A separable force with a repulsive part

(a) An s wave u(r), with u(0) = 0, has the energy ∫u′² − g(∫Au)² + h(∫Bu)², where A = e^(−r/2) + e^(−r), B = e^(−2r), g = 8 and h = 12. Enclose its lowest energy E₀.
(b) As in (a), with h = 100.
(c) As in (a), with h = 200.

Bounds are rounded outwards (lower ones down, upper ones up), and the test's values are rounded towards 1. Gaps and percentages come from the rounded numbers as printed.

(a) Dropping both positive terms, E₀ ≥ −g∫A² = −8(1 + 2/3 + 2/3 + 1/2) = −68/3. To keep the kinetic energy, let [·, ·] be the form of the inverse of κ² − d²/dr², so that [e^(−ar), e^(−br)] = 1/((a + b)(a + κ)(b + κ)). By Cauchy–Schwarz, E₀ ≥ −κ² exactly when g([A, A] − [A, B]²/(1/h + [B, B])) ≤ 1.

Without the repulsion, κ = 9/2 passes, as g[A, A] = 8(1/25 + 4/165 + 4/165 + 2/121) = 7624/9075 ≤ 1. So E₀ ≥ −81/4.

At κ = 4, [A, A] = 4/81 + 4/135 + 4/135 + 1/50 = 521/4050, [A, B] = 2/135 + 1/90 = 7/270 and [B, B] = 1/144. The test gives 8(521/4050 − (7/270)²/(13/144)) ≤ 0.97, so E₀ ≥ −16.

At κ = 11/3, [A, A] = 36/625 + 6/175 + 6/175 + 9/392 = 36537/245000, [A, B] = 36/2125 + 3/238 = 879/29750 and [B, B] = 9/1156. The test gives 8(36537/245000 − (879/29750)²/(79/867)) ≥ 1.11, so E₀ < −121/9.

So −16.00 ≤ E₀ ≤ −13.44, a gap of 17% of the binding energy. Numerically (uncertified) E₀ ≈ −15.405. On the same scale the lower bounds −22.67, −20.25 and −16.00 miss it by 47%, 31% and 3.9%, and the upper by 13%.

(b) Dropping both positive terms, E₀ ≥ −g∫A² = −8(1 + 2/3 + 2/3 + 1/2) = −68/3.

Without the repulsion, κ = 9/2 passes, as g[A, A] = 8(1/25 + 4/165 + 4/165 + 2/121) = 7624/9075 ≤ 1. So E₀ ≥ −81/4.

At κ = 10/3, [A, A] = 36/529 + 12/299 + 12/299 + 9/338 = 31281/178802, [A, B] = 9/460 + 3/208 = 813/23920 and [B, B] = 9/1024. The test gives 8(31281/178802 − (813/23920)²/(481/25600)) ≤ 0.908, so E₀ ≥ −100/9.

At κ = 3, [A, A] = 4/49 + 1/21 + 1/21 + 1/32 = 979/4704, [A, B] = 4/175 + 1/60 = 83/2100 and [B, B] = 1/100. The test gives 8(979/4704 − (83/2100)²/(1/50)) ≥ 1.04, so E₀ < −9.

So −11.12 ≤ E₀ ≤ −9.00, a gap of 22% of the binding energy. Numerically (uncertified) E₀ ≈ −9.569. On the same scale the lower bounds −22.67, −20.25 and −11.12 miss it by 137%, 112% and 16%, and the upper by 5.9%.

(c) Dropping both positive terms, E₀ ≥ −g∫A² = −8(1 + 2/3 + 2/3 + 1/2) = −68/3.

Without the repulsion, κ = 9/2 passes, as g[A, A] = 8(1/25 + 4/165 + 4/165 + 2/121) = 7624/9075 ≤ 1. So E₀ ≥ −81/4.

At κ = 8/3, [A, A] = 36/361 + 12/209 + 12/209 + 9/242 = 21993/87362, [A, B] = 18/665 + 3/154 = 681/14630 and [B, B] = 9/784. The test gives 8(21993/87362 − (681/14630)²/(323/19600)) ≤ 0.963, so E₀ ≥ −64/9.

At κ = 5/2, [A, A] = 1/9 + 4/63 + 4/63 + 2/49 = 41/147, [A, B] = 4/135 + 4/189 = 16/315 and [B, B] = 1/81. The test gives 8(41/147 − (16/315)²/(281/16200)) ≥ 1.041, so E₀ < −25/4.

So −7.12 ≤ E₀ ≤ −6.25, a gap of 13% of the binding energy. Numerically (uncertified) E₀ ≈ −6.678. On the same scale the lower bounds −22.67, −20.25 and −7.12 miss it by 239%, 203% and 6.6%, and the upper by 6.4%.